A wire network of six cells at flux 1/5 per square

· 1 2 3 ·
4 5 5 5 6
5 5 5 5 ·

Equal digits mark the unit squares of one cell, and thin wires follow the cells' outlines. With f = 1/5 flux quanta per square, bound the lowest eigenvalue λ of (−i d/ds − a)², where a is the vector potential along a wire and junctions are Kirchhoff. In a superconductor, λ sets the Little–Parks shift of Tc.

Bounds are rounded outwards (lower ones down, upper ones up). Percentages come from the printed bounds.

From the picture's lower left corner, the junctions are at A(2, 3), B(3, 3), C(1, 2), D(2, 2), E(3, 2), F(4, 2), G(0, 1), H(4, 1). A ring of length P whose flux is δ from an integer costs at least (2πδ/P)². Share out each wire's kinetic energy among rings:

cells enclosed | wires | P | flux | level | share | share×level ≥
1 | AC AD CD | 4 | 1/5 | π²/100 | 1/3 | 0.0328
2 | AB AD BE DE | 4 | 1/5 | π²/100 | 1/3 | 0.0328
3 | BE BF EF | 4 | 1/5 | π²/100 | 1/3 | 0.0328
4 | CG CG′ | 4 | 1/5 | π²/100 | 1/3 | 0.0328
5 | CD CG DE EF FH GH | 12 | 7/5 | π²/225 | 2/3 | 0.0292
6 | FH FH′ | 4 | 1/5 | π²/100 | 1/3 | 0.0328
1, 2, 3, 4, 5, 6 | AB AC BF CG′ FH′ GH | 16 | 12/5 | π²/400 | 1/3 | 0.0082

No wire's shares may exceed 1 in all, and each wire collects share×level from every ring through it. The phase θ is for later.

wire | cells beside it | ℓ | θ = 2πf∫x dy | share used | cost per probability
AB | 2 | 1 | 0 | 2/3 | 0.0328 + 0.0082 = 0.0410
AC | 1 | 2 | −2π/5 | 2/3 | 0.0328 + 0.0082 = 0.0410
AD | 1, 2 | 1 | −4π/5 | 2/3 | 0.0328 + 0.0328 = 0.0656
BE | 2, 3 | 1 | −6π/5 | 2/3 | 0.0328 + 0.0328 = 0.0656
BF | 3 | 2 | −8π/5 | 2/3 | 0.0328 + 0.0082 = 0.0410
CD | 1, 5 | 1 | 0 | 1 | 0.0328 + 0.0292 = 0.0620
CG | 4, 5 | 2 | −2π/5 | 1 | 0.0328 + 0.0292 = 0.0620
CG′ | 4 | 2 | 0 | 2/3 | 0.0328 + 0.0082 = 0.0410
DE | 2, 5 | 1 | 0 | 1 | 0.0328 + 0.0292 = 0.0620
EF | 3, 5 | 1 | 0 | 1 | 0.0328 + 0.0292 = 0.0620
FH | 5, 6 | 1 | −8π/5 | 1 | 0.0292 + 0.0328 = 0.0620
FH′ | 6 | 3 | −2π | 2/3 | 0.0328 + 0.0082 = 0.0410
GH | 5 | 6 | 8π/5 | 1 | 0.0292 + 0.0082 = 0.0374

The cheapest wire bounds the whole, so λ ≥ 0.0374, set by GH. From above, London's trial state has constant modulus. If its phase winds (0, 0, 0, 0, 2, 0) times around the cells, its loop currents 2πj obey Kirchhoff's equations, with lengths as resistances and winding − flux as the source:

4j₁ − j₂ − j₅ = −1/5
−j₁ + 4j₂ − j₃ − j₅ = −1/5
−j₂ + 4j₃ − j₅ = −1/5
4j₄ − 2j₅ = −1/5
−j₁ − j₂ − j₃ − 2j₄ + 12j₅ − j₆ = 2 − 7/5
−j₅ + 4j₆ = −1/5

Thus j ≈ (−0.06320, −0.07584, −0.06320, −0.03848, 0.02305, −0.04424), and Σj×(right side) ≈ 0.07082. Times 4π², over the total length 24, this gives λ ≤ 0.1165. The windings (0, 0, 0, 0, 1, 0) give the next-lowest value, 0.2119.

Solving on each wire gives an exact count. The levels below k² number Σ⌊kℓ/π⌋ plus the negative pivots of the Hermitian matrix with diagonal Σ cot kℓ and off-diagonals −Σexp(iθ)/sin kℓ.

Here every kℓ is below π, so only the pivots count.

k | pivots, A to H | count
0.2996 | 7.94, 6.49, 7.15, 5.95, 5.75, 5.93, 0.999, 0.0025 | 0
0.2997 | 7.94, 6.49, 7.14, 5.94, 5.75, 5.93, 0.997, −0.0019 | 1

The count gives 0.089760 ≤ λ ≤ 0.089821. The rings reach 42% of that upper bound, and London's exceeds it by 30%.

The three methods at this and other fields:

flux f | rings' bound, best shares | λ | London's bound | windings
1/20 | 0.0232 | 0.0347 to 0.0348 | 0.0407 | (0, 0, 0, 0, 0, 0)
1/10 | 0.0154 | 0.0279 to 0.0280 | 0.0292 | (0, 0, 0, 0, 1, 0)
1/5 | 0.0383 | 0.089760 to 0.089821 | 0.117 | (0, 0, 0, 0, 2, 0)
3/10 | 0.0397 | 0.124 to 0.125 | 0.263 | (0, 0, 0, 0, 3, 0)
2/5 | 0.0322 | 0.140 to 0.141 | 0.342 | (0, 1, 0, 0, 3, 0)
1/2 | 0.0652 | 0.147 to 0.148 | 0.441 | (0, 1, 0, 0, 4, 0)